A strict-correlation bound on the ground state of six electrons hopping on 11 sites of a triangular lattice

A finite lattice model has six spin-polarized electrons, at most one per site. Along two unit vectors at 60°, the sites are A (2,0), B (1,1), C (3,1), D (0,2), E (1,2), F (2,2), G (3,2), H (0,3), J (1,3), K (2,3), L (0,4):

    A
   B   C
  D E F G
   H J K
    L

The Coulomb pair energy 60/r is rounded to w = 60, 35, 30, 23, 20, 17 at squared distances r² = 1, 3, 4, 7, 9, 12. An attraction −w to E (−90 on the site itself) gives the rounded site energies v = A −35, B −60, C −35, D −60, E −90, F −60, G −30, H −60, J −60, K −35, L −35. With n_i counting the particles on site i, the Hamiltonian is Ĥ = T + Σ v_i n_i + W, where W is the total repulsion and T hops with amplitude −t = −5 along the bonds AB, BD, BE, CF, CG, DE, DH, EF, EH, EJ, FG, FJ, FK, GK, HJ, HL, JK, JL. E₀ is its lowest eigenvalue.

Bounds are rounded outwards (lower ones down, upper ones up). Gaps come from the printed numbers.

The pair energies are
   B  C  D  E  F  G  H  J  K  L
A 60 35 30 35 30 23 23 23 20 17
B    30 60 60 35 23 35 30 23 23
C       23 35 60 60 23 30 35 20
D          60 30 20 60 35 23 30
E             60 30 60 60 35 35
F                60 35 60 60 30
G                   23 35 60 23
H                      60 30 60
J                         60 60
K                            35

Upper bounds. Without hopping, the best configuration (list of occupied sites) is ACDEKL, with repulsion 468 and site energy −290, so E₀ ≤ 178. A trial vector from diagonalizing 462 states gives E₀ ≤ 166.12, with ⟨n⟩ = A 0.98, B 0.06, C 0.89, D 0.97, E 0.92, F 0.06, G 0.17, H 0.06, J 0.06, K 0.87, L 0.97 (rounding makes them total 6.01). Gaps are relative to the 11.88 that hopping gains.

Lower bounds. For any potential u, Ĥ = (T + Σ (v_i + u_i) n_i) + (W − Σ u_i n_i). The first part describes free fermions, and is at least the sum of its lowest filled levels, which are rounded down here. The second is classical, and is at least its minimum over the 462 configurations.
1. Take u = 0. The filled levels sum to −94.86 − 67.43 − 65.19 − 61.33 − 56.11 − 51.75 = −396.67. The classical minimum is 454, at ACDGKL. So E₀ ≥ 57.33 (gap 916%).
2. Take u = −v, which leaves bare hopping. The filled levels sum to −19.05 − 11.95 − 7.27 − 1.96 − 0.83 + 1.40 = −39.66. The classical minimum is 468 − 290 = 178, at ACDEKL. So E₀ ≥ 138.34 (gap 234%).
3. Take the mean field of the trial occupations, Σ_{j≠i} w_ij ⟨n_j⟩, rounded and shifted: u = (0, 113, 19, 31, 70, 128, 68, 114, 126, 22, 3). The filled levels sum to −35.34 − 33.00 − 31.91 − 18.61 − 16.92 − 13.89 = −149.67. The classical minimum is 555 − 549 = 6, at ABFGHJ. So E₀ ≥ −143.67 (gap 2608%).
4. Maximize over u, which is Kohn–Sham theory with the strictly correlated functional, and round: u = (0, 43, 11, 34, 66, 55, 15, 44, 56, 14, 1). The filled levels sum to −39.25 − 36.40 − 33.32 − 30.32 − 23.38 − 20.74 = −183.41. The classical minimum is 555 − 213 = 342, at ABFGHJ (tied with ABFGHL, ACDEKL, ADEFGL and BCDGJL). So E₀ ≥ 158.59 (gap 63%).

Before u is rounded, mixtures of the free ground states and of the classical minima share one density, A 0.95, B 0.15, C 0.85, D 0.89, E 0.81, F 0.15, G 0.23, H 0.14, J 0.12, K 0.77, L 0.93 (uncertified; rounding makes them total 5.99). The determinant of the filled levels is itself a trial state, with energy at most 170.3. The gap of 7.53 has two sources: the trial vector lies 2.71 above step 4's sum of levels and 4.82 above its classical minimum. Eight of the vector's likeliest configurations are
configuration | repulsion W | Σu | W − Σu above its minimum | probability
ACDEKL | 468 | 126 | 0 | 0.652
ADEGKL | 476 | 130 | 4 | 0.071
ACDEGL | 476 | 127 | 7 | 0.067
ACDEFL | 530 | 167 | 21 | 0.019
ACDHKL | 464 | 104 | 18 | 0.018
ADEFKL | 530 | 170 | 18 | 0.016
ACDJKL | 476 | 116 | 18 | 0.015
ACDEHK | 527 | 169 | 16 | 0.015

Changing the hopping, with u optimized anew and each gap relative to that hopping's gain:
t | E₀ ≥, with u = 0 | E₀ ≥, best u | E₀ ≤ | gap
1 | 63.7 | 176.89 | 177.49 | 118%
3 | 61.5 | 169.55 | 173.45 | 86%
5 | 57.3 | 158.59 | 166.12 | 63%
10 | 38.8 | 125.70 | 139.54 | 36%
30 | −93.4 | −22.69 | −1.69 | 12%
100 | −638.3 | −570.33 | −547.70 | 3.1%